Handy–Bessis bounds for the potential −3/r + 0.5r² + 0.1r³ + 0.25r⁴ (four dimensions, ℓ = 0)

A particle in four dimensions has H = ½p² + V(r), with V = −3/r + 0.5r² + 0.1r³ + 0.25r⁴ and ħ = m = 1. Its angular momentum is ℓ = 0. Bound the lowest level of this sector, E₀.

Bounds, including derived ones, are rounded outwards (lower ones down, upper ones up). Widths come from the printed numbers.

The reduced radial function u obeys −0.5u″ + Uu = Eu, with U = 0.375r⁻² − 3r⁻¹ + 0.5r² + 0.1r³ + 0.25r⁴, and vanishes at the origin like r^(3/2). The lowest state has no node, so μₜ = ∫rᵗ Gu dr, with G = r^(3/2), are the moments of a positive measure. For a test function Gh, (H − E)Gh = GR with
  R = −0.5h″ − 1.5r⁻¹h′ + (0.25r⁴ + 0.1r³ + 0.5r² − 3r⁻¹ − E)h.
At E = E₀, ∫GRu dr = 0. Taking h = rᵗ gives
  0.25μₜ₊₄ + 0.1μₜ₊₃ + 0.5μₜ₊₂ − Eμₜ − 3μₜ₋₁ − 0.5t(t + 2)μₜ₋₂ = 0
With μ₀ = 1, in terms of E, μ₁, μ₋₁, μ₂ and μ₃,
  μ₄ = 4E + 12μ₋₁ − 2μ₂ − 0.4μ₃
  μ₅ = 12 − 1.6E + 4Eμ₁ + 1.2μ₋₁ + 0.8μ₂ − 1.84μ₃
  μ₆ = 11.2 − 7.36E + 12μ₁ − 1.6Eμ₁ − 24.48μ₋₁ + 3.68μ₂ + 4Eμ₂ + 1.536μ₃
  μ₇ = (−17800 + 3840E + 15750μ₁ − 4600Eμ₁ + 4620μ₋₁ + 5580μ₂ − 1000Eμ₂ + 1916μ₃ + 2500Eμ₃)/625

Their Hankel matrix must be positive, also when weighted by r⁻¹. For instance,
  μ₂μ₄ − μ₃² = 4Eμ₂ − 2μ₂² − 0.4μ₂μ₃ + 12μ₂μ₋₁ − μ₃² ≥ 0
  μ₃μ₅ − μ₄² = −16E² + 16Eμ₂ + 12μ₃ + 1.6Eμ₃ − 96Eμ₋₁ + 4Eμ₁μ₃ − 4μ₂² − 0.8μ₂μ₃ + 48μ₂μ₋₁ − 2μ₃² + 10.8μ₃μ₋₁ − 144μ₋₁² ≥ 0
Where that fails, some h has R > 0, which the integral above forbids at E₀. At E = −2,
  h = r⁴ − 6r³ + 14.5r² − 16.9r + 8.4
  h′ = 4r³ − 18r² + 29r − 16.9
  h″ = 12r² − 36r + 29
  R = 0.25r⁸ − 1.4r⁷ + 3.525r⁶ − 5.775r⁵ + 9.66r⁴ − 22.61r³ + 39.2r² − 32.3r + 9.5 + 0.15r⁻¹
R is positive for r > 0, with minimum 0.086 at r ≈ 0.840. As h > 0 too, the local energy E + R/h exceeds E, and E₀ > −2 (Barta).
At E = −0.4,
  h = r⁴ + 400r³ − 2300r² + 4500r − 2950
  h′ = 4r³ + 1200r² − 4600r + 4500
  h″ = 12r² + 2400r − 4600
  R = 0.25r⁸ + 100.1r⁷ − 534.5r⁶ + 1095r⁵ − 1437.1r⁴ + 2112r³ − 3607r² + 5700r − 5480 + 2100r⁻¹
R is positive for r > 0, with minimum 48 at r ≈ 1.02. Here h changes sign at r ≈ 1.57. Kept only where h < 0, so that hR < 0, the test function is a trial state of energy below E, so E₀ < −0.4.
The table has the best bounds found as more moments are used, each with an exactly checked h. Diagonalization guides the search for E. The interval's width is relative to the first excitation energy in this sector, E₁ − E₀ ≈ 4.40.

moments up to | matrix size | E₀ | width | seconds
r⁴ | 3 | none | — | 0.02
r⁶ | 4 | ≥ −9.6 | — | 0.03
r⁸ | 5 | [−1.8, −0.6] | 0.27 | 0.04
r¹⁰ | 6 | [−1.245, −1.176] | 0.016 | 0.05
r¹² | 7 | [−1.21534, −1.2114] | 9.0×10⁻⁴ | 0.06
r¹⁴ | 8 | [−1.21517, −1.21471] | 1.0×10⁻⁴ | 0.07
r¹⁶ | 9 | [−1.214906, −1.21482] | 2.0×10⁻⁵ | 0.07
r²⁰ | 11 | [−1.21489524, −1.2148934] | 4.2×10⁻⁷ | 0.1
r²⁴ | 13 | [−1.21489499, −1.21489493] | 1.4×10⁻⁸ | 0.2

With moments up to r¹⁰: without the matrix weighted by r⁻¹, only E₀ ≥ −1.245 is found. Any positive factor may multiply both the measure and the test function, which changes the recursion. With moments up to r¹⁰, and factors scaled to the diagonalized state's size:

factor | E₀ | width
exp(−r) | [−1.2186, −1.202] | 0.0038
exp(−3r) | [−1.221, −1.198] | 0.0052
exp(−7r) | [−1.234, −0.96] | 0.062
exp(−0.6r²) | [−1.242, −1.178] | 0.015
exp(−1.6r²) | [−1.233, −1.189] | 0.010
exp(−4r²) | ≤ −0.6 | —

With the factor exp(−r),
  R = −0.5h″ + (1 − 1.5r⁻¹)h′ + (0.25r⁴ + 0.1r³ + 0.5r² − 0.5 − 1.5r⁻¹ − E)h
  0.25μₜ₊₄ + 0.1μₜ₊₃ + 0.5μₜ₊₂ − [0.5 + E]μₜ + 0.5(2t − 3)μₜ₋₁ − 0.5t(t + 2)μₜ₋₂ = 0
At E = −1.34,
  h = r² − 3.7r + 3.696
  h′ = 2r − 3.7
  h″ = 2
  R = 0.25r⁶ − 0.825r⁵ + 1.054r⁴ − 1.4804r³ + 2.688r² − 2.608r + 0.95464 + 0.006r⁻¹
R is positive for r > 0, with minimum 0.0084 at r ≈ 1.40. Also h > 0, so E₀ > −1.34.
At E = −1.18,
  h = r⁴ − 4r³ − 4r² + 35r − 38.5
  h′ = 4r³ − 12r² − 8r + 35
  h″ = 12r² − 24r − 8
  R = 0.25r⁸ − 0.9r⁷ − 0.9r⁶ + 6.35r⁵ − 7.445r⁴ + 13.43r³ − 39.97r² + 51.8r − 27.68 + 5.25r⁻¹
R is positive for r > 0, with minimum 0.013 at r ≈ 1.27. Here h changes sign at r ≈ 2.21, so E₀ < −1.18.

moments up to | E₀ with this factor | width | seconds
r⁴ | none | — | 0.01
r⁶ | [−1.31, 1.3] | 0.59 | 0.04
r⁸ | [−1.27, −1.188] | 0.019 | 0.03
r¹⁰ | [−1.2186, −1.202] | 0.0038 | 0.04
r¹² | [−1.2168, −1.2142] | 5.9×10⁻⁴ | 0.05
r¹⁴ | [−1.21498, −1.21457] | 9.3×10⁻⁵ | 0.06
r¹⁶ | [−1.214943, −1.214882] | 1.4×10⁻⁵ | 0.07
r²⁰ | [−1.2148962, −1.21489472] | 3.4×10⁻⁷ | 0.1
r²⁴ | [−1.21489501, −1.21489496] | 1.1×10⁻⁸ | 0.2

Together, these bounds put E₀ in [−1.21489499, −1.21489496]. E₀ is concave in the coefficient of r⁻¹ in V, with slope ⟨r⁻¹⟩. The same method gives E₀ ≥ −1.3864646 at −3.1 and E₀ ≥ −1.0460246 at −2.9. The chords to E₀ ≤ −1.21489496 at −3 put ⟨r⁻¹⟩ in [1.688, 1.716], and diagonalization gives 1.702.

Perturbation theory about the Coulomb potential −4.5/r, whose lowest state is r^(3/2) exp(−3r), multiplies that state by 1 + h₁ + h₂ + …, with
  h₁ = (4320r − 535r² − 428r³ − 141r⁴ − 72r⁵)/4320
  h₂ = (748488425r² − 225594860r³ − 129408195r⁴ − 12209688r⁵ + 1268370r⁶ + 13859640r⁷ + 4874985r⁸ + 1129680r⁹ + 233280r¹⁰)/1679616000
Its partial sums, of the terms as rounded, compare with the best bounds on E₀ as follows.

order | energy term | sum | (sum − nearer bound)/(E₁ − E₀)
0 and 1 | −217/216 ≈ −1.0046 | −1.0046 | 0.048
2 | ≈ −0.2825 | −1.2871 | −0.016
3 | ≈ 0.2543 | −1.0328 | 0.041
4 | ≈ −1.9641 | −2.9969 | −0.41
5 | ≈ 33.6883 | 30.6914 | 7.3
6 | ≈ −1028.2358 | −997.5444 | −230

Let E* be the lowest level for ℓ = 1. With test functions r^(5/2) exp(−r) h,
  R = −0.5h″ + (1 − 2.5r⁻¹)h′ + (0.25r⁴ + 0.1r³ + 0.5r² − 0.5 − 0.5r⁻¹ − E)h
  0.25μₜ₊₄ + 0.1μₜ₊₃ + 0.5μₜ₊₂ − [0.5 + E]μₜ + 0.5(2t − 1)μₜ₋₁ − 0.5t(t + 4)μₜ₋₂ = 0
  μ₄ = 2 + 4E + 2μ₋₁ − 2μ₂ − 0.4μ₃
  μ₅ = −2.8 − 1.6E + 2μ₁ + 4Eμ₁ + 9.2μ₋₁ + 0.8μ₂ − 1.84μ₃
  μ₆ = 21.12 − 7.36E − 6.8μ₁ − 1.6Eμ₁ − 7.68μ₋₁ + 5.68μ₂ + 4Eμ₂ + 1.536μ₃
At E = 1.776,
  h = r⁶ − 8.8r⁵ + 27r⁴ − 29.6r³ + 3.1r² − 15.6r + 43.12
  h′ = 6r⁵ − 44r⁴ + 108r³ − 88.8r² + 6.2r − 15.6
  h″ = 30r⁴ − 176r³ + 324r² − 177.6r + 6.2
  R = 0.25r¹⁰ − 2.1r⁹ + 6.37r⁸ − 9.1r⁷ + 9.039r⁶ + 7.1388r⁵ − 120.282r⁴ + 356.3816r³ − 491.4956r² + 350.9556r − 124.54112 + 17.44r⁻¹
R is positive for r > 0, with minimum 0.022 at r ≈ 1.10. Also h > 0, so E* > 1.776.
At E = 1.9,
  h = r⁴ − 6.4r³ + 12.7r² − 4.6r − 6.64
  h′ = 4r³ − 19.2r² + 25.4r − 4.6
  h″ = 12r² − 38.4r + 25.4
  R = 0.25r⁸ − 1.5r⁷ + 3.035r⁶ − 3.08r⁵ + 1.83r⁴ + 15.896r³ − 65.8r² + 97.29r − 62.564 + 14.82r⁻¹
R is positive for r > 0, with minimum 0.069 at r ≈ 1.45. Here h changes sign at r ≈ 2.21, so E* < 1.9.
Moments up to r²⁴ put E* in [1.79209311, 1.79209337], and E* − E₀ in [3.00698807, 3.00698836].